Ground-state bootstrap of coupled anharmonic modes

On the whole of ℝ², with ħ = 1, H = 0.5p_x² + 0.25p_y² + V and
  V = −2x² + x⁴ + 0.5y² + 0.25y⁴ − 0.5x²y − 0.5xy.
Bound the ground energy E₀ on both sides.

Bounds, including derived ones, are rounded outwards (lower ones down, upper ones up). Widths, growth factors and percentages come from the printed numbers, and keep two significant digits.

The partial derivatives of V are
  V_x = 4x³ − xy − 4x − 0.5y
  V_y = y³ − 0.5x² − 0.5x + y
Stationarity, ⟨[H, O]⟩ = 0, gives
  O = xp_x: ⟨p_x²⟩ = 4⟨x⁴⟩ − ⟨x²y⟩ − 4⟨x²⟩ − 0.5⟨xy⟩
  O = yp_y: ⟨p_y²⟩ = 2⟨y⁴⟩ − ⟨x²y⟩ − ⟨xy⟩ + 2⟨y²⟩
  O = p_x: 4⟨x³⟩ − ⟨xy⟩ − 4⟨x⟩ − 0.5⟨y⟩ = 0
  O = p_y: ⟨y³⟩ − 0.5⟨x²⟩ − 0.5⟨x⟩ + ⟨y⟩ = 0
So E₀ = ⟨ε⟩, with ε = 3x⁴ + 0.75y⁴ − 1.25x²y − 4x² − xy + y².

Every state has ⟨O†O⟩ ≥ 0, and the ground state also has ⟨O†[H, O]⟩ ≥ 0, as O cannot lower its energy. For O = ∂_x + W, with a polynomial W, these are ⟨P⟩ ≥ 0 and ⟨N⟩ ≥ 0, where
  P = xV_x + W² − W_x, N = ½V_xx − 2WV_x + 0.5W_x² + 0.25W_y², and likewise in the other variables, with their own ⟨p²⟩ from above as the first term of P.

From below:
  O = ∂_x − 0.1 + 0.5x − 0.5y + 0.1x² + 0.1y²: P₁ = 4.01x⁴ + 0.02x²y² + 0.01y⁴ + 0.1x³ − 1.1x²y + 0.1xy² − 0.1y³ − 3.77x² − xy + 0.23y² − 0.3x + 0.1y − 0.49
  O = ∂_y − 0.4x + 1.5y − 0.5x² + 0.4y²: P₂ = 0.25x⁴ − 0.4x²y² + 2.16y⁴ + 0.4x³ − 2.5x²y − 0.32xy² + 1.2y³ + 0.16x² − 2.2xy + 4.25y² − 0.8y − 1.5
  ε − 0.5P₁ − 0.25P₂ = 0.9325x⁴ + 0.09x²y² + 0.205y⁴ − 0.15x³ − 0.075x²y + 0.03xy² − 0.25y³ − 2.155x² + 0.05xy − 0.1775y² + 0.15x + 0.15y + 0.62
This equals −0.8 + vᵀGv, where the positive pivots of G's Gaussian elimination show that it is a sum of squares:
  v = (y², x², y, x, 1), G = [0.205, 0.045, −0.125, 0.015, −0.16; 0.045, 0.9325, −0.0375, −0.075, −1.1; −0.125, −0.0375, 0.1425, 0.025, 0.075; 0.015, −0.075, 0.025, 0.045, 0.075; −0.16, −1.1, 0.075, 0.075, 1.42], pivots ≈ 0.21, 0.92, 0.066, 0.021, 0.039
Hence E₀ ≥ −0.8.

From above:
  O = ∂_x + 2.2x − 0.1y: N₃ = −17.6x⁴ + 0.8x³y + 4.4x²y − 0.2xy² + 23.6x² + 1.4xy − 0.1y² − 0.5y + 0.4225
  O = ∂_y − 0.1x + 2.1y: N₄ = 0.2xy³ − 4.2y⁴ − 0.1x³ + 2.1x²y − 0.1x² + 2.3xy − 2.7y² + 1.6075
  −ε − 0.175N₃ − 0.276N₄ − 0.001V_x − 0.021V_y = 0.08x⁴ − 0.14x³y − 0.0552xy³ + 0.4092y⁴ + 0.0236x³ − 0.0996x²y + 0.035xy² − 0.021y³ − 0.0919x² + 0.1212xy − 0.2373y² + 0.0145x + 0.067y − 0.5176075
This equals −0.63 + vᵀGv:
  v = (y², xy, x², y, x, 1), G = [0.4092, −0.0276, −0.04, −0.0105, −0.029, −0.14; −0.0276, 0.08, −0.07, 0.0465, −0.0099, 0.068; −0.04, −0.07, 0.08, −0.0399, 0.0118, −0.051; −0.0105, 0.0465, −0.0399, 0.0427, −0.0074, 0.0335; −0.029, −0.0099, 0.0118, −0.0074, 0.0101, 0.00725; −0.14, 0.068, −0.051, 0.0335, 0.00725, 0.1123925], pivots ≈ 0.41, 0.078, 0.0085, 0.015, 0.0057, 0.0056
Hence E₀ ≤ 0.63.

Give weight 1 to x and y and weight 2 to each momentum. Both conditions, for all O up to a total weight, and stationarity, for products of two such O, form a semidefinite program in the moments. Its least and greatest ⟨H⟩ bound E₀, and its duals are checked exactly. The width between the bounds is relative to the zero-point energy, E₀ − min V ≈ 1.68.

constraints | free moments | lower | upper | width | seconds
⟨V⟩ with position moments only | 14 | −1.4658 | none | — | 0.01
weight 2, without ⟨O†[H, O]⟩ ≥ 0 | 11 | −0.65 | none | — | 0.02
weight 2 (8 operators) | 17 | −0.65 | 0.57 | 0.73 | 0.02
weight 3 (16 operators) | 35 | 0.170 | 0.46 | 0.17 | 0.07
weight 4 (30 operators) | 52 | 0.21813 | 0.279 | 0.036 | 0.4
weight 5 (50 operators) | 85 | 0.2186854 | 0.21897 | 1.7×10⁻⁴ | 3
weight 6 (80 operators) | 115 | 0.21869397 | 0.21869467 | 4.2×10⁻⁷ | 13
weight 7 (120 operators) | 167 | 0.21869410 | 0.21869411 | 6.0×10⁻⁹ | 72

Trial states give E₀ ≤ 0.257 (Hartree product) and E₀ ≤ 0.21869411 (44 oscillator states a variable). The bootstrap's upper bound passes the first at weight 5.

With constraints left out at weight 5, each bound's distance from the opposite end of the best interval, [0.21869410, 0.21869411], grows by the factor in brackets:

restriction | lower | upper
momenta appear in no product | 0.166 (×6000) | 0.50 (×1000)
no product of two momenta | 0.21801 (×79) | 0.290 (×260)
no O above weight 2 mixes variables | 0.21803 (×76) | 0.242 (×84)
⟨O†O⟩ only without momenta | 0.21778 (×100) | 0.233 (×52)
no O of weight 5 acts on y | 0.218669 (×2.9) | 0.2222 (×13)

The same constraints bound other means. The further columns are uncertified.

mean of | certified at weight 5 | a loose optimum at weight 2, without ⟨O†[H, O]⟩ ≥ 0 | Hartree product state
x | [0.2226, 0.2242] | 0.043 | 0.18
y | [0.23701, 0.23750] | 0.28 | 0.23
x² | [0.65649, 0.65685] | 1.15 | 0.62
y² | [0.34269, 0.34290] | 0.44 | 0.31
xy | [0.16133, 0.16181] | 0.28 | 0.041
x⁴ | [0.89422, 0.89497] | 1.34 | 0.82
p_x² | [0.66389, 0.66481] | 0.26 | 0.62

The covariance of x and y is in [0.10808, 0.10906], so they are correlated. A Gaussian with variances 0.45 and 0.26, centred at (0.06, 0.14), gives E₀ ≤ 0.391, above the best upper bound by 10% of the zero-point energy. The harmonic approximation min V + ½Σω, with min V ≈ −1.466 and ω ≈ 1.11, 3.27, gives 0.724, which is provably too high.